Which orbitals give the best lower bound from a few operators: 6 electrons in 5 orbitals of cyanic acid with its O–C bond stretched to 2.45 Å

Cyanic acid (CHNO, SMILES OC#N), with its O–C bond stretched from 1.28 to 2.45 Å. Bond lengths in Å: C–N 1.14. We keep 6 electrons in 5 localized RHF/cc-pVDZ orbitals, and freeze the other 16. Filled in the mean field: 1 = σ(O–C), 2 = sp(N), 3 = π(C–N). Empty: 4 = σ*(O–C), 5 = π*(C–N).

Let a_p and b_p remove an up and a down electron from orbital p, and E_pq = a_p†a_q + b_p†b_q. Then H = Σ h_pq E_pq + ½ Σ (pq|rs) (E_pq E_rs − δ_qr E_ps) is defined by these rounded integrals, with h_pq = h_qp and (pq|rs) = (qp|rs) = (rs|pq). Any others are set to zero. That can drop small repulsion integrals, apart from their mean field, which we add to h. With that and the rounding, this H is only a model of the active space. Energies are in millihartree.
h11 = −2051, h22 = −2740, h33 = −2564, h44 = −1823, h55 = −2212, h12 = 87, h14 = 357, h24 = 104, h35 = 179
(11|11) = 485, (11|22) = 216, (11|33) = 312, (11|44) = 484, (11|55) = 350, (22|22) = 751, (22|33) = 484, (22|44) = 216, (22|55) = 495, (33|33) = 539, (33|44) = 287, (33|55) = 531, (44|44) = 547, (44|55) = 319, (55|55) = 557
(12|12) = 5, (13|13) = 16, (14|14) = 203, (15|15) = 32, (23|23) = 41, (24|24) = 19, (25|25) = 58, (34|34) = 9, (35|35) = 152, (45|45) = 20
(11|12) = 2, (11|14) = −29, (11|24) = 33, (11|35) = 86, (22|12) = −18, (22|14) = −57, (22|24) = −82, (22|35) = −168, (33|12) = −22, (33|14) = −110, (33|24) = −30, (33|35) = −40, (44|12) = 14, (44|14) = 64, (44|24) = 42, (44|35) = 66, (55|12) = −24, (55|14) = −130, (55|24) = −29, (55|35) = −20
(12|14) = 28, (12|24) = 5, (12|35) = −2, (13|15) = 21, (13|23) = −4, (13|25) = −4, (13|34) = −11, (13|45) = −17, (14|24) = 21, (14|35) = −43, (15|25) = −14, (15|34) = −15, (15|45) = −24, (23|25) = −45, (23|45) = 4, (24|35) = 31, (25|34) = 6, (25|45) = 4, (34|45) = 12

E₀ is the lowest energy of this finite-basis H for 6 electrons with total spin 0. ⟨H⟩ is linear in the moments γ_pq = ⟨E_pq⟩ and Γ(pq|rs) = ⟨E_pq E_rs⟩ − δ_qr γ_ps, the spin-free one- and two-electron reduced density matrices (RDMs). As H is real, we can take the state to be real, with γ_pq = γ_qp and Γ(pq|rs) = Γ(rs|pq) = Γ(qp|sr). Minimizing ⟨H⟩ over all values of the moments that meet a chosen set of necessary conditions is a semidefinite program, and gives a lower bound (the variational 2-RDM method, or bootstrap).

Our operators are the excitations E_pq, the triplet excitations M_pq = √6 b_p†a_q, the singlet pairs S_pq = b_q a_p + b_p a_q, the triplet pairs T_pq = √6 a_q a_p, the hole pairs S† and T†, and c_p = √2 a_p and c†. The square roots only clear fractions. Averaging a state over all directions of its spin leaves γ and Γ unchanged, so we always do so, for trial states too. Then γ and Γ determine the averages of our operators' products. Normal ordering gives
⟨E_pq†E_rs⟩ = δ_pr γ_qs + Γ(qp|rs)
⟨M_pq†M_rs⟩ = 3δ_pr γ_qs − Γ(qp|rs) − 2Γ(qs|rp)
⟨S_pq†S_rs⟩ = Γ(pr|qs) + Γ(ps|qr)
⟨T_pq†T_rs⟩ = Γ(pr|qs) − Γ(ps|qr)
For holes, add 2δ_pq w_rs + 2δ_rs w_pq − δ_ps w_rq − δ_rq w_ps to each Γ(pq|rs), where w = δ − γ.

The N-representability conditions that we impose are:
- Sum rules, two for the number of electrons and one for the total spin: Σ γ_pp = 6, Σ_r Γ(pq|rr) = 5γ_pq and Σ_r Γ(pr|rq) = −γ_pq.
- Box bounds: 0 ≤ γ_pp ≤ 2, 0 ≤ Γ(pp|qq) ≤ 4, and any other γ is within ±1 and Γ within ±2.
- ⟨A†A⟩ ≥ 0 for each single operator A above.
- The square O†O has ⟨O†O⟩ ≥ 0 for every real combination O of the operators in a chosen basis, so that their moment matrix ⟨A†B⟩ is positive semidefinite. It has a block for each type of operator, and the constant 1 counts as type E. Complete blocks give the P (S, T), Q (S†, T†) and G (E, M) conditions.

This H is small enough to diagonalize, so we do that first. To make a trial state, we take the main kets of the exact lowest state, and optimize and round their amplitudes. This trial state, which we don't normalize, gives an upper bound. In its kets, pq creates the singlet pair a_p†b_q† + a_q†b_p†, and pp creates a_p†b_p†.
ψ = 100|11 22 33⟩ − 44|22 33 44⟩ − 17|11 22 55⟩ + 9|14 22 33⟩ + 8|22 44 55⟩ − 7|13 22 45⟩ + 6|12 33 44⟩ − 4|11 33 55⟩ − 3|11 24 35⟩ + 2|11 22 35⟩ − 2|14 22 55⟩ − 2|22 35 44⟩ + 2|33 44 55⟩ + |11 24 33⟩ − |11 33 44⟩ − |12 33 55⟩ − |14 22 35⟩ + |15 23 44⟩ − |22 33 55⟩
Its energy is U ≈ −9141.451, and its correlation energy, counted from its first ket, is 130. The orbitals hold 1.65, 1.99, 1.93, 0.36 and 0.08 electrons, each rounded separately. By the gap we mean U minus the lower bound, and by a gain or loss a rise or fall of the lower bound. We also solve with complete blocks beforehand, and use that bound and E₀ to judge our progress and decide when to stop.

We start with these operators in the basis:
Complete blocks: S, T
The bound is then −10145.

A complete block is the same condition in any orbitals, but a few operators are not, and nor are the box bounds. We add up to 21 operators in these orbitals, and then start again in atom-centred orbitals that span the same space. To set that budget, we made a first run in each set of orbitals, not shown here. Each could go past 9 operators while its gap was still large, but had to stop once it had 21 or more. They added 21 and 21 respectively, and both were cut off with their gaps still large. We took the smallest number, but at least 9. At each step we look for single operators or small groups that would rule out the current minimizer, and shortlist them, mainly by cheap estimates that use ψ. We try each candidate by solving again, and keep the one that raises the bound most per operator. Those that we show or work through are picked afterwards: the winner, and a sample that favours large gains and violations. Choices are made before rounding, and ties or very near ties are broken arbitrarily. Gains, losses and computed bounds follow from the rounded gaps, so a very small gain or loss shows as zero. Moments, matrix entries, weights and other diagnostics are each rounded from unrounded values, so they can disagree in the last digits, or show as zero when small. Numbers are computed in floating point unless they are called proved. Proved bounds are rounded outwards, and the windows between them come from the printed numbers, as do percentages. By the minimizer we mean the optimal moments, taken near their analytic centre if they aren't unique.

The dual solution is a certificate: it writes ⟨H⟩ as the bound plus nonnegative terms, such as weighted squares. A term's slack is its value in ψ, so the slacks add up to the gap and show where the bound, or ψ, falls short. In a tight certificate, an operator's square can therefore have a large weight only if the operator nearly annihilates ψ. A certificate's split into squares isn't unique, so squares that we quote in different places can come from different splits. If a square averages to −v at the minimizer, forcing it up to zero should raise the bound by about kv²/2, where k is its stiffness. A new operator often gains more than that, since it allows other squares too. One extra solve gives the stiffness of every square: 1/k = gᵀ(∇²Φ)⁻¹g, where g is the gradient of that average with respect to the independent moments, and Φ = −μ Σ log det is the interior-point solver's barrier, summed over the blocks and scalar inequalities, at the central path's point with μ = gap/200.

Step 1. The gap is 1004. We try 22 candidates, and show 9.
Terms with most slack, taking at most one from each block: the square of T15 + 0.8 T13 + 0.28 T34 − 0.25 T45 + … with weight 85 has 298; the square of S25 − 0.74 S23 − 0.16 S45 + 0.12 S13 + … with weight 156 has 167.
The off-diagonal moments that lower the minimizer's energy most, relative to ψ, are Γ(22|35) = 1.33 (0.08 in ψ; coefficient −336 in ⟨H⟩, counting every term with this moment), Γ(14|33) = 1.46 (0.16 in ψ; coefficient −220 in ⟨H⟩) and Γ(11|35) = −1.48 (0.05 in ψ; coefficient 172 in ⟨H⟩).
add | lowest eigenvector of the enlarged matrix | eigenvalue −v | eigenvector's square in ψ | k | kv²/2 | gain
E11, E22, E35 | 0.7 E35 + 0.6 E11 − 0.5 E22 | −1.7 | 0.22 | 370 | 535 | 179
M21, M24 | 0.7 M24 − 0.7 M21 | −2.3 | 0.02 | 13 | 34 | 19
M31, M32, M34 | 0.7 M31 + 0.5 M32 + 0.5 M34 | −3.7 | 0.16 | 5.8 | 40 | 19
M31, M51 | 0.8 M31 − 0.6 M51 | −2.1 | 1.9 | 52 | 115 | 74
S23†, S25† | 0.7 S23† − 0.7 S25† | −0.86 | 0.002 | 1300 | 481 | 153
T12†, T24† | 0.7 T24† − 0.7 T12† | −2.7 | 0.01 | 14 | 51 | 27
T13†, T23† | 0.7 T13† − 0.7 T23† | −2.2 | 0.02 | 11 | 27 | 13
T23†, T25† | 0.7 T25† − 0.7 T23† | −2.5 | 0.01 | 240 | 750 | 253
T23†, T25†, T34† | 0.7 T23† − 0.6 T25† + 0.3 T34† | −2.7 | 0.03 | 490 | 1786 | 326
We keep T23† and T25†. Since T25† puts an electron into the nearly full sp(N), it nearly annihilates ψ, and its square averages to only 0.023 there. The new certificate has T25† in the square of T23† − 0.91 T25†, with weight 79, and its cross terms with T25† supply −145 of the coefficient −336 of Γ(22|35) in ⟨H⟩.

Step 2. The gap is 751. We try 22 candidates, and show 9.
Terms with most slack: the square of S24 − 0.9 S22 + 0.68 S35 − 0.58 S55 + … with weight 31 has 122; the square of T34 + 0.78 T15 + 0.76 T13 − 0.47 T45 + … with weight 22 has 100; the square of S44† with weight 9.3 has 30.
(a) The minimizer has Γ(24|33) = 1.70 (0.01 in ψ; coefficient −60 in ⟨H⟩), Γ(11|24) = −1.14 (0.02 in ψ; coefficient 66 in ⟨H⟩), Γ(11|11) = 0.19 (1.62 in ψ), γ11 = 1.09, γ33 = 1.47, γ44 = 1.28, Γ(11|33) = 1.80, Γ(24|42) = −0.59 and Γ(33|33) = 0.93. For O = E24 + 0.9 E11 − 0.8 E33,
⟨O†O⟩ = [γ44 + Γ(24|42)] + 0.81[γ11 + Γ(11|11)] + 0.64[γ33 + Γ(33|33)] + 1.8Γ(11|24) − 1.6Γ(24|33) − 1.44Γ(11|33) = 0.69 + 1.04 + 1.54 − 2.05 − 2.72 − 2.59 = −4.09, against 0.53 in ψ.
Adding E11, E24 and E33 would give the enlarged matrix the lowest eigenvalue −1.7, whose eigenvector's square has stiffness 61, which suggests a gain of 88. They gain 72.
(b) The minimizer has Γ(24|33) = 1.70 (0.01 in ψ; coefficient −60 in ⟨H⟩) and γ44 = 1.28 (0.36 in ψ). For A = T23† and B = T34†,
⟨A†A⟩ = 6 − 3γ22 − 3γ33 + Γ(22|33) − Γ(23|32) = 0.49
⟨A†B⟩ = 3γ24 + Γ(23|34) − Γ(24|33) = −1.66, ⟨B†B⟩ = 6 − 3γ33 − 3γ44 + Γ(33|44) − Γ(34|43) = 0.63
So O = A + B has ⟨O†O⟩ = −2.2, against 0.16 in ψ.
Adding T34† would give eigenvalue −2.0 and stiffness 70, so we expect 140. It gains 73.
(c) The minimizer has Γ(22|33) = 2.35 (3.83 in ψ) and Γ(23|52) = 0.61 (−0.04 in ψ; coefficient −90 in ⟨H⟩). For A = S23† and B = S25†,
⟨A†A⟩ = 2 − γ22 − γ33 + Γ(22|33) + Γ(23|32) = 0
⟨A†B⟩ = −γ35 + Γ(22|35) + Γ(23|52) = 0.86, ⟨B†B⟩ = 2 − γ22 − γ55 + Γ(22|55) + Γ(25|52) = 0
So O = A − B has ⟨O†O⟩ = −1.7, against less than 0.01 in ψ.
Adding S23† and S25† would give eigenvalue −0.86 and stiffness 540, so we expect 200. They gain 108.
Gains from other candidates: M21, M22 and M24 → 67; M21 and M24 → 26; M21, M24 and M44 → 36; M31, M32 and M34 → 29; S24† and S44† → 40; T12† and T24† → 32.
We keep T34†, which puts a triplet pair into π(C–N) and σ*(O–C).

Step 3. The gap is 678. We try 22 candidates, and show 11.
(a) The minimizer has Γ(23|52) = 0.82 (−0.04 in ψ; coefficient −90 in ⟨H⟩) and Γ(22|33) = 2.32 (3.83 in ψ). For A = S23† and B = S25†,
⟨A†A⟩ = 2 − γ22 − γ33 + Γ(22|33) + Γ(23|32) = 0
⟨A†B⟩ = −γ35 + Γ(22|35) + Γ(23|52) = 1.10, ⟨B†B⟩ = 2 − γ22 − γ55 + Γ(22|55) + Γ(25|52) = 0
So O = A − B has ⟨O†O⟩ = −2.2, against less than 0.01 in ψ.
Adding S23† and S25† would give eigenvalue −1.1 and stiffness 530, so we expect 321. They gain 128.
(b) The minimizer has Γ(11|24) = −0.79 (0.02 in ψ; coefficient 66 in ⟨H⟩) and Γ(22|24) = 0.93 (0.00 in ψ; coefficient −164 in ⟨H⟩). For A = E24, B = E11 and C = E22,
⟨A†A⟩ = γ44 + Γ(24|42) = 0.46
⟨A†B⟩ = Γ(11|24) = −0.79, ⟨B†B⟩ = γ11 + Γ(11|11) = 1.24
⟨A†C⟩ = γ24 + Γ(22|24) = 1.12, ⟨B†C⟩ = Γ(11|22) = 1.91, ⟨C†C⟩ = γ22 + Γ(22|22) = 3.16
So O = A + 0.9B − 0.7C has ⟨O†O⟩ = −2.4, against 0.48 in ψ.
Adding E11, E22 and E24 would give eigenvalue −1.0 and stiffness 190, so we expect 95. They gain 75.
(c) The minimizer has γ44 = 1.15 (0.36 in ψ) and Γ(14|33) = 0.92 (0.16 in ψ; coefficient −220 in ⟨H⟩). For A = T34† and B = T13†,
⟨A†A⟩ = 6 − 3γ33 − 3γ44 + Γ(33|44) − Γ(34|43) = 0.20
⟨A†B⟩ = 3γ14 + Γ(13|34) − Γ(14|33) = −1.88, ⟨B†B⟩ = 6 − 3γ11 − 3γ33 + Γ(11|33) − Γ(13|31) = 1.37
So O = A + 0.7B has ⟨O†O⟩ = −1.8, against 0.18 in ψ.
Adding T13† would give eigenvalue −1.6 and stiffness 35, so we expect 45. It gains 27.
Gains from other candidates: E14, E22 and E24 → 34; M22 and M42 → 25; M31, M34 and M54 → 33; M31 and M51 → 50; S12† and S14† → 45; S24† and S44† → 15; T12† and T24† → 21; T45† → 63.
We keep S23† and S25†. Since S25† puts an electron into the nearly full sp(N), it nearly annihilates ψ, and its square averages to only 0.0075 there. The new certificate has S25† in the square of S23† − 0.85 S25†, with weight 130, and its cross terms with S25† supply 221 of the coefficient 358 of γ35 in ⟨H⟩.

Step 4. The gap is 550. We try 22 candidates, and show 10.
(a) The minimizer has Γ(24|35) = −1.34 (−0.09 in ψ; coefficient 62 in ⟨H⟩) and Γ(22|33) = 2.54 (3.83 in ψ). For A = T23† and B = T45†,
⟨A†A⟩ = 6 − 3γ22 − 3γ33 + Γ(22|33) − Γ(23|32) = 0.66
⟨A†B⟩ = Γ(24|35) − Γ(25|34) = −1.98, ⟨B†B⟩ = 6 − 3γ44 − 3γ55 + Γ(44|55) − Γ(45|54) = 2.41
So O = A + 0.7B has ⟨O†O⟩ = −0.93, against 2.1 in ψ.
Adding T45† would give eigenvalue −1.0 and stiffness 63, so we expect 32. It gains 39.
(b) The minimizer has Γ(13|32) = 0.79 (0.04 in ψ; coefficient −8 in ⟨H⟩) and Γ(22|33) = 2.54 (3.83 in ψ). For A = S23† and B = S13†,
⟨A†A⟩ = 2 − γ22 − γ33 + Γ(22|33) + Γ(23|32) = 0.14
⟨A†B⟩ = −γ12 + Γ(12|33) + Γ(13|32) = 1.56, ⟨B†B⟩ = 2 − γ11 − γ33 + Γ(11|33) + Γ(13|31) = 0.46
So O = A − 0.9B has ⟨O†O⟩ = −2.3, against 0.04 in ψ.
Adding S13† would give eigenvalue −1.3 and stiffness 23, so we expect 19. It gains 19.
Gains from other candidates: E14, E22 and E33 → 55; E22, E33 and E41 → 54; M12, M21 and M22 → 14; M23 and M31 → 2; M31, M32 and M34 → 60; M31 and M34 → 51; T13† → 35; T15† → 9.
We keep T45†, which puts a triplet pair into σ*(O–C) and π*(C–N).

In tables, O combines the new operators, and perhaps some already in the basis, so that its square has a negative average at the minimizer.

Steps 5 and 6, showing only what we keep:
step | gap | add | O | ⟨O†O⟩ | in ψ | gain
5 | 511 | T13† | T13† + T34† | −3.8 | 0.20 | 40
6 | 471 | S34† | S23† − 0.8 S34† | −1.4 | 0.03 | 28

Step 7. The gap is 443. We try 22 candidates, and show 4.
Terms with most slack: the square of S24 − 0.98 S22 + 0.64 S35 − 0.39 S55 + … with weight 39 has 165; the square of T15 − 0.77 T45 + 0.5 T13 + 0.43 T34 + … with weight 30 has 53.
Off the diagonal, the energy is lowered most by Γ(14|33) = 1.20 (0.16 in ψ; coefficient −220 in ⟨H⟩), Γ(11|35) = −0.77 (0.05 in ψ; coefficient 172 in ⟨H⟩) and Γ(22|24) = 0.78 (0.00 in ψ; coefficient −164 in ⟨H⟩).
Gains from some candidates: M11, M21 and M41 → 21; M13 and M31 → 2; S15† → 15; T15† → 15.
A larger group can help where its members can't. So when progress is slow, we may also add many of a block's operators at once, and repeatedly drop those that the certificate needs least. Of the groups along the way that are small enough for one step (never over 14) and keep over 15% of the gain that the pruning starts with, we take the one that gains most per operator. Blocks that are hardly violated or lack fewer than four operators are left out. A dash means that the operators added gain too little to be worth pruning, or that pruning left no such group.
block | lowest eigenvalue if complete | missing operators | gain from all | group left by pruning | its gain | per operator
E | −2.2 | 26 | 420 | 1, E11, E14, E24, E35, E41, E44, E53 | 241 | 30
M | −5.5 | 25 | 171 | M11, M12, M14, M33, M35, M41, M42, M44, M55 | 81 | 9.0
S† | −2.6 | 12 | 337 | S11†, S22†, S24†, S44† | 121 | 30
T† | −0.70 | 5 | 22 | – | – | –
We keep S11†, S22†, S24† and S44†.

Steps 8 to 16, showing only what we keep:
step | gap | add | O | ⟨O†O⟩ | in ψ | gain
8 | 322 | S15† | S23† + 0.7 S15† | −0.85 | 0.19 | 25
9 | 296.8 | S13† | S13† − 0.9 S34† | −0.76 | 0.10 | 17.9
10 | 278.9 | S14† | S14† + 0.9 S11† | −1.4 | 0.78 | 19.5
11 | 259.4 | S12† | S22† − 0.9 S12† − 0.7 S11† | −1.2 | 0.41 | 27.3
12 | 232.1 | S45† | S23† + 0.4 S45† | −0.28 | 0.22 | 29.5
13 | 202.6 | S35† | S35† + 0.8 S11† | −0.65 | 0.42 | 20.1
14 | 182.5 | S33† | S22† + S33† | −3.1 | 0.17 | 43.8
15 | 138.7 | S55† | S33† + 0.3 S55† | −0.43 | 0.064 | 32.5
16 | 106.2 | T15† | T13† + T34† + 0.9 T15† | −1.4 | 1.2 | 22.1

With 21 operators added, the bound is −9225.6 and the gap is 84.1.

The sum-of-squares certificate for the conditions that we chose, rounded to rational numbers and verified in exact arithmetic, proves E₀ ≥ −9225.6. These are some of its main squares:
weight | operator | slack
193 | S14† + 0.12 S24† − 0.11 S35† + 0.11 S12† + … | 1
57 | S44 + 0.74 S14 + 0.36 S11 + 0.12 S24 + … | 1
50 | S55 − 0.39 S35 + 0.32 S33 − 0.19 S14 + … | 5
To see why S44 and S11 go together, note that S44|22 33 44⟩ = S11|11 22 33⟩. These kets have amplitudes −44 and 100 in ψ, so they cancel in S44 + 0.44 S11. Its square averages to 0.027 in ψ, against 0.65 for S44 alone.
Note that S55|11 22 55⟩ = S33|11 22 33⟩. These kets have amplitudes −17 and 100 in ψ, so they cancel in S55 + 0.17 S33. Its square averages to 0.0083 in ψ, against 0.12 for S55 alone.

With the trial state, we have proved −9225.6 ≤ E₀ ≤ −9141.4, a window of 84.2, or 65% of ψ's correlation energy. Our earlier diagonalization gave E₀ ≈ −9142.3, so the lower bound is off by 83.3 and the upper by 0.9.

Now take atom-centred orbitals. In terms of the first set of orbitals χ, they are:
1 = p(O→C) ≈ 0.63χ1 + 0.12χ2 + 0.76χ4
2 = sp(C→O) ≈ 0.77χ1 − 0.09χ2 − 0.63χ4
3 = sp(N) ≈ 0.99χ2 − 0.15χ4
4 = pz(C) ≈ 0.68χ3 + 0.74χ5
5 = pz(N) ≈ 0.74χ3 − 0.68χ5
The integrals are rounded afresh, so E₀ may change a little:
h11 = −1550, h22 = −2315, h33 = −2751, h44 = −2195, h55 = −2581, h12 = −43, h13 = −11, h23 = 44, h45 = −159
(11|11) = 770, (11|22) = 287, (11|33) = 142, (11|44) = 226, (11|55) = 157, (22|22) = 676, (22|33) = 268, (22|44) = 562, (22|55) = 314, (33|33) = 777, (33|44) = 323, (33|55) = 665, (44|44) = 634, (44|55) = 387, (55|55) = 752
(12|12) = 5, (24|24) = 74, (25|25) = 5, (34|34) = 4, (35|35) = 93, (45|45) = 8
(11|12) = −22, (11|13) = −6, (11|23) = 5, (11|45) = −4, (22|12) = −6, (22|13) = −3, (22|23) = 9, (22|45) = −17, (33|12) = −6, (33|13) = −2, (33|23) = −3, (33|45) = −21, (44|12) = −9, (44|13) = −3, (44|45) = −4, (55|12) = −8, (55|23) = −7, (55|45) = −10
(14|35) = 2, (15|24) = 2, (15|35) = 4, (24|25) = −11, (24|34) = −7, (24|35) = 7, (25|34) = 2, (25|35) = −11, (34|35) = −12

As before, we first diagonalize H, solve with complete blocks, and make a trial state:
ψ = 50|12 33 45⟩ + 34|12 33 55⟩ + 31|12 33 44⟩ + 20|22 33 45⟩ + 17|22 33 55⟩ + 14|11 33 45⟩ + 12|13 22 55⟩ + 12|22 33 44⟩ + 11|11 33 44⟩ + 9|11 33 55⟩ + 9|13 22 45⟩ + 7|15 24 33⟩ − 4|11 23 45⟩ − 4|11 23 55⟩ + 4|13 22 44⟩ − 3|12 44 55⟩ − 2|11 23 44⟩ − 2|13 44 55⟩
Its energy is U ≈ −9142.245, and its correlation energy, counted from the determinant of its most occupied natural orbitals, is 133. The orbitals hold 0.97, 1.08, 1.95, 0.95 and 1.05 electrons.

With the same starting basis, the bound is −9599.

Step 1. The gap is 457. We try 22 candidates, and show 10.
Slack in each block or other part of the certificate, leaving out any that rounds to zero: single operators 225, S 116, T 116.
(a) The minimizer has Γ(35|35) = −0.50 (−0.02 in ψ; coefficient 93 in ⟨H⟩) and Γ(33|33) = 0.94 (1.90 in ψ). For A = S55†, B = S33† and C = S45†,
⟨A†A⟩ = 4 − 4γ55 + 2Γ(55|55) = 0
⟨A†B⟩ = 2Γ(35|35) = −1.00, ⟨B†B⟩ = 4 − 4γ33 + 2Γ(33|33) = 0
⟨A†C⟩ = −2γ45 + 2Γ(45|55) = −1.42, ⟨B†C⟩ = 2Γ(34|35) = −0.77, ⟨C†C⟩ = 2 − γ44 − γ55 + Γ(44|55) + Γ(45|54) = 0.50
So O = A + 0.8B + 0.8C has ⟨O†O⟩ = −4.5, against 0.05 in ψ.
Adding S33†, S45† and S55† would give eigenvalue −2.0 and stiffness 57, so we expect 114. They gain 121.
(b) The minimizer has Γ(11|45) = 1.57 (0.89 in ψ; coefficient −8 in ⟨H⟩), Γ(11|44) = 1.61 (0.93 in ψ), Γ(11|55) = 1.53 (1.01 in ψ), γ11 = 1.00, Γ(14|41) = −0.22, Γ(14|51) = −0.14 and Γ(15|51) = −0.06. For O = M41 + M51,
⟨O†O⟩ = [3γ11 − 2Γ(11|44) − Γ(14|41)] + [3γ11 − 2Γ(11|55) − Γ(15|51)] − 2[2Γ(11|45) + Γ(14|51)] = 0.00 + 0.00 − 6.00 = −6.00, against 0.18 in ψ.
Adding M41 and M51 would give eigenvalue −3.0 and stiffness 53, so we expect 239. They gain 108.
Gains from other candidates: E11, E21 and E45 → 56; M15 and M24 → 29; M15 and M25 → 57; M22 and M32 → 27; M41, M51 and M52 → 119; S11† and S12† → 79; S45† and S55† → 82; T12† and T23† → 14.
We keep M41 and M51. The operator M51 + 0.9 M41 puts an electron into the bonding combination of pz(N) and pz(C), φ5 + 0.9φ4 (where φ_p is orbital p), which already holds 1.93 electrons. So its square averages to only 0.19 in ψ, against 1.5 for M51 alone. The new certificate has M51 in the square of M51 + 0.96 M41, with weight 22.

Step 2. The gap is 349. We try 22 candidates, and show 9.
Terms with most slack: the square of S55 + 0.5 S33 − 0.25 S45 + 0.14 S44 + … with weight 46 has 64; the square of T24 + 0.27 T35 − 0.25 T14 − 0.18 T15 + … with weight 30 has 35.
(a) The minimizer has Γ(22|55) = 2.39 (1.16 in ψ), Γ(15|24) = −0.84 (0.00 in ψ; coefficient 4 in ⟨H⟩), γ11 = 1.00, γ55 = 1.21, Γ(11|44) = 1.23, Γ(14|25) = −0.03, Γ(14|41) = −0.65 and Γ(25|52) = −1.15. For O = M25 − 0.7 M41,
⟨O†O⟩ = [3γ55 − 2Γ(22|55) − Γ(25|52)] + 0.49[3γ11 − 2Γ(11|44) − Γ(14|41)] + 1.4[Γ(14|25) + 2Γ(15|24)] = 0.00 + 0.58 − 2.39 = −1.81, against 2.0 in ψ.
Adding M25 would give eigenvalue −1.9 and stiffness 4.1, so we expect 7. It gains 5.
(b) The minimizer has Γ(14|24) = −0.45 (0.00 in ψ; coefficient 0 in ⟨H⟩) and Γ(15|24) = −0.84 (0.00 in ψ; coefficient 4 in ⟨H⟩). For A = M41, B = M51 and C = M24,
⟨A†A⟩ = 3γ11 − 2Γ(11|44) − Γ(14|41) = 1.20
⟨A†B⟩ = −2Γ(11|45) − Γ(14|51) = −1.15, ⟨B†B⟩ = 3γ11 − 2Γ(11|55) − Γ(15|51) = 1.11
⟨A†C⟩ = −3Γ(14|24) = 1.34, ⟨B†C⟩ = −2Γ(14|25) − Γ(15|24) = 0.90, ⟨C†C⟩ = 3γ44 − 2Γ(22|44) − Γ(24|42) = 1.89
So O = A + 0.9B − 0.8C has ⟨O†O⟩ = −2.2, against 1.1 in ψ.
Adding M24 would give eigenvalue −0.90 and stiffness 7.2, so we expect 3. It gains 4.
(c) The minimizer has Γ(12|54) = 0.84 (0.55 in ψ; coefficient 0 in ⟨H⟩), γ22 = 1.37 and Γ(14|52) = −0.30. For O = M52 + 0.8 M41,
⟨O†O⟩ = [3γ22 − 2Γ(22|55) − Γ(25|52)] + 0.64[3γ11 − 2Γ(11|44) − Γ(14|41)] − 1.6[2Γ(12|54) + Γ(14|52)] = 0.48 + 0.76 − 2.21 = −0.97, against 1.0 in ψ.
Adding M52 would give eigenvalue −0.77 and stiffness 36, so we expect 11. It gains 11.
Gains from other candidates: E22 and E55 → 19; M42 → 1; S11† and S12† → 57; S33† and S55† → 28; T12† and T23† → 21; T24† and T35† → 22.
We keep S11† and S12†. Note that S11†|22 33 45⟩ = −S12†|12 33 45⟩. These kets have amplitudes 20 and 50 in ψ, so they cancel in S11† + 0.4 S12†. Its square averages to 0.0045 in ψ, against 0.32 for S11† alone. The new certificate has S12† in the square of S11† + 0.33 S12†, with weight 74.

Step 3. The gap is 292.3. We try 24 candidates, and show 6.
Off the diagonal, the energy is lowered most by Γ(35|35) = −0.64 (−0.02 in ψ; coefficient 93 in ⟨H⟩), γ23 = −0.78 (−0.20 in ψ; coefficient 88 in ⟨H⟩), Γ(24|24) = −0.42 (−0.01 in ψ; coefficient 74 in ⟨H⟩) and Γ(25|53) = 1.25 (0.13 in ψ; coefficient −22 in ⟨H⟩).
add | eigenvector | −v | in ψ | k | kv²/2 | gain
M24 | 0.7 M41 + 0.7 M51 + 0.2 M24 | −0.084 | 0.14 | 17 | 0.1 | 0.1
M34, M43, M53 | 0.7 M34 − 0.5 M43 − 0.5 M53 − 0.3 M51 + … | −3.4 | 0.17 | 4.9 | 28 | 15.2
M43 | 0.7 M51 + 0.6 M41 + 0.4 M43 | −0.32 | 0.58 | 17 | 0.9 | 3.1
S13† | 0.7 S11† + 0.6 S13† + 0.3 S12† | −1.1 | 0.01 | 20 | 12 | 10.4
S33†, S45†, S55† | 0.7 S33† + 0.6 S55† + 0.5 S45† + 0.1 S12† + … | −2.2 | 0.03 | 71 | 172 | 71.4
T24†, T35† | 0.7 T24† + 0.7 T35† | −1.2 | 0.56 | 57 | 41 | 21.3
We keep S33†, S45† and S55†. The operator S45† + 1.1 S55† puts an electron into the bonding combination of pz(C) and pz(N), φ4 + 1.1φ5, which already holds 1.93 electrons. So its square averages to only 0.10 in ψ, against 1.3 for S45† alone. The new certificate has S45† in the square of S55† + 0.42 S45† − 0.19 S33† + 0.03 S11† + …, with weight 55, and its cross terms with S45† supply −92 of the coefficient −318 of γ45 in ⟨H⟩.

Step 4. The gap is 220.9. We try 22 candidates, and show 6.
Terms with most slack: the square of T24† with weight 28 has 43; the square of T24 + 0.42 T35 − 0.09 T25 − 0.07 T14 + … with weight 19 has 32.
add | eigenvector | −v | in ψ | k | kv²/2 | gain
E25, E35 | 0.7 E25 − 0.7 E35 | −1.0 | 0.23 | 29 | 15 | 9.0
M34 | 0.7 M34 − 0.5 M51 − 0.4 M41 | −0.91 | 0.089 | 2.5 | 1.0 | 0.9
S22† | 0.7 S22† − 0.7 S33† − 0.2 S11† + 0.08 S12† + … | −1.1 | 0.01 | 12 | 7.3 | 13.3
S44† | 0.8 S44† + 0.4 S33† + 0.4 S45† + 0.2 S11† + … | −0.71 | 0.066 | 31 | 7.8 | 9.0
T12†, T13† | 0.7 T12† − 0.7 T13† | −1.2 | 0.01 | 21 | 15 | 8.4
T24†, T35† | 0.7 T24† + 0.7 T35† | −1.2 | 0.56 | 60 | 43 | 17.6
We keep S22†, which puts a singlet pair into sp(C→O).

Step 5. The gap is 207.6. We try 22 candidates, and show 8.
Slack by part: single operators 83, M 4, S 63, S† 11, T 47.
(a) The minimizer has Γ(11|13) = −0.12 (0.07 in ψ; coefficient −12 in ⟨H⟩), γ13 = 0.32 (0.15 in ψ; coefficient −22 in ⟨H⟩), Γ(11|33) = 1.43 (1.87 in ψ), γ11 = 1.02, γ33 = 1.56, Γ(11|11) = 0.11 and Γ(13|31) = −0.29. For O = S11† + 0.8 S13†,
⟨O†O⟩ = [4 − 4γ11 + 2Γ(11|11)] + 0.64[2 − γ11 − γ33 + Γ(11|33) + Γ(13|31)] + 1.6[2Γ(11|13) − 2γ13] = 0.14 + 0.36 − 1.41 = −0.91, against 0.12 in ψ.
Adding S13† would give eigenvalue −1.0 and stiffness 60, so we expect 30. It gains 19.6.
(b) The minimizer has Γ(23|45) = −0.74 (−0.14 in ψ; coefficient 0 in ⟨H⟩) and Γ(25|43) = 0.57 (0.08 in ψ; coefficient 4 in ⟨H⟩). For A = T24† and B = T35†,
⟨A†A⟩ = 6 − 3γ22 − 3γ44 + Γ(22|44) − Γ(24|42) = 0
⟨A†B⟩ = Γ(23|45) − Γ(25|43) = −1.30, ⟨B†B⟩ = 6 − 3γ33 − 3γ55 + Γ(33|55) − Γ(35|53) = 0
So O = A + B has ⟨O†O⟩ = −2.6, against 1.1 in ψ.
Adding T24† and T35† would give eigenvalue −1.3 and stiffness 61, so we expect 52. They gain 17.0.
Gains from other candidates: M21 and M31 → 10.3; M52 → 0.2; M53 → 0.3; S23† → 7.9; T12† and T13† → 8.4; T12†, T13† and T45† → 11.4.
We keep S13†, which puts a singlet pair into p(O→C) and sp(N).

Step 6. The gap is 188.0. We try 22 candidates, and show 9.
(a) The minimizer has Γ(23|45) = −0.81 (−0.14 in ψ; coefficient 0 in ⟨H⟩), Γ(22|55) = 1.81 (1.16 in ψ), γ44 = 1.08, γ55 = 1.12, Γ(25|43) = 0.50, Γ(25|52) = −0.95, Γ(33|44) = 1.96 and Γ(34|43) = −0.68. For O = M34 − 0.7 M25,
⟨O†O⟩ = [3γ44 − 2Γ(33|44) − Γ(34|43)] + 0.49[3γ55 − 2Γ(22|55) − Γ(25|52)] + 1.4[2Γ(23|45) + Γ(25|43)] = 0.00 + 0.34 − 1.57 = −1.23, against 0.39 in ψ.
Adding M25 and M34 would give eigenvalue −0.90 and stiffness 23, so we expect 9.3. They gain 6.3, and separately they gain 0.8 and 0.7.
(b) The minimizer has Γ(44|45) = 0.29 (0.43 in ψ; coefficient −8 in ⟨H⟩), Γ(44|44) = 0.16 (0.29 in ψ), γ45 = 0.86, Γ(44|55) = 1.16 and Γ(45|54) = 0.56. For O = S44† + 0.5 S45†,
⟨O†O⟩ = [4 − 4γ44 + 2Γ(44|44)] + 0.25[2 − γ44 − γ55 + Γ(44|55) + Γ(45|54)] + [2Γ(44|45) − 2γ45] = 0.00 + 0.38 − 1.14 = −0.76, against 0.10 in ψ.
Adding S44† would give eigenvalue −0.78 and stiffness 58, so we expect 18. It gains 16.1.
Gains from other candidates: E11 and E44 → 7.4; E32 and E55 → 4.9; M25 → 0.8; M34 → 0.7; S23† → 8.1; T12† and T13† → 9.1; T24† and T35† → 17.8.
We keep S44†, which puts a singlet pair into pz(C). The operator S44† + 1.1 S45† puts an electron into the bonding combination of pz(C) and pz(N), φ4 + 1.1φ5, which already holds 1.93 electrons. So its square averages to only 0.17 in ψ, against 0.77 for S44† alone. The new certificate has S44† in the square of S44† + 0.52 S22† − 0.47 S55† + 0.36 S45† + …, with weight 26, and its cross terms with S44† supply 55 of the coefficient 74 of Γ(24|24) in ⟨H⟩.

Steps 7 to 9, showing only what we keep:
step | gap | add | O | ⟨O†O⟩ | in ψ | gain
7 | 171.9 | T24†, T34†, T35† | T24† + 0.7 T35† − 0.6 T34† | −2.9 | 0.89 | 28.0
8 | 143.9 | T25† | T24† − T35† + 0.8 T25† | −2.5 | 0.38 | 20.8
9 | 123.1 | S23† | S13† + S23† + 0.9 S22† | −1.4 | 0.05 | 8.0

Step 10. The gap is 115.1. We try 22 candidates, and show 5.
Slack by part: single operators 32, M 1, S 18, S† 10, T 26, T† 28.
Terms with most slack: the square of S24† with weight 76 has 27; the square of T24† − 0.39 T34† + 0.3 T25† + 0.11 T35† with weight 41 has 26; the square of T24 − 0.52 T25 − 0.48 T35 + 0.37 T34 + … with weight 34 has 19.
Off the diagonal, the energy is lowered most by γ23 = −0.36 (−0.20 in ψ; coefficient 88 in ⟨H⟩) and Γ(25|53) = 0.41 (0.13 in ψ; coefficient −22 in ⟨H⟩).
Gains from some candidates: E11, E22 and E44 → 9.1; S24† and S25† → 10.7; T13† and T23† → 0.9; T14† → 2.7; T15† → 1.9.
We again try pruning whole blocks.
block | lowest eigenvalue if complete | missing operators | gain from all | group left by pruning | its gain | per operator
E | −0.89 | 26 | 101.2 | 1, E11, E22, E44, E54 | 57.3 | 11.5
M | −1.5 | 23 | 39.0 | – | – | –
S† | −0.52 | 6 | 26.0 | S24†, S25† | 10.7 | 5.4
T† | −0.85 | 6 | 16.3 | T12†, T13†, T14†, T15† | 14.3 | 3.6
We keep the constant, E11, E22, E44 and E54.

Step 11, showing only what we keep:
step | gap | add | O | ⟨O†O⟩ | in ψ | gain
11 | 57.8 | E45 | E44 − 0.9 E11 − 0.3 E45 + 0.2 E54 | −0.068 | 0.12 | 10.0

With 21 operators added, the bound is −9190.0 and the gap is 47.8.

The sum-of-squares certificate for the conditions that we chose, rounded to rational numbers and verified in exact arithmetic, proves E₀ ≥ −9190.1. These are some of its main squares:
weight | operator | slack
217 | E44 + 0.84 E22 + 0.58 E11 − 2.58 + … | 6.3
33 | S55 − 0.94 S45 + 0.54 S44 − 0.19 S23 + … | 3.3
28 | S34 − 0.9 S35 + 0.14 S25 − 0.06 S14 + … | 3.6

With the trial state, we have proved −9190.1 ≤ E₀ ≤ −9142.2, a window of 47.9, or 36% of ψ's correlation energy. Our earlier diagonalization gave E₀ ≈ −9143.1, so the lower bound is off by 47.0 and the upper by 0.9.

Each set of orbitals has its own trial state, and complete blocks would leave them gaps of 5.93 and 6.06. So to compare them, we give how far each gap is above that:
operators added, at most | localized orbitals | atom-centred orbitals
0 | 998 | 451
4 | 672 | 286.2
8 | 437 | 201.5
13 | 290.9 | 137.8
17 | 196.7 | 109.0
21 | 78.2 | 41.7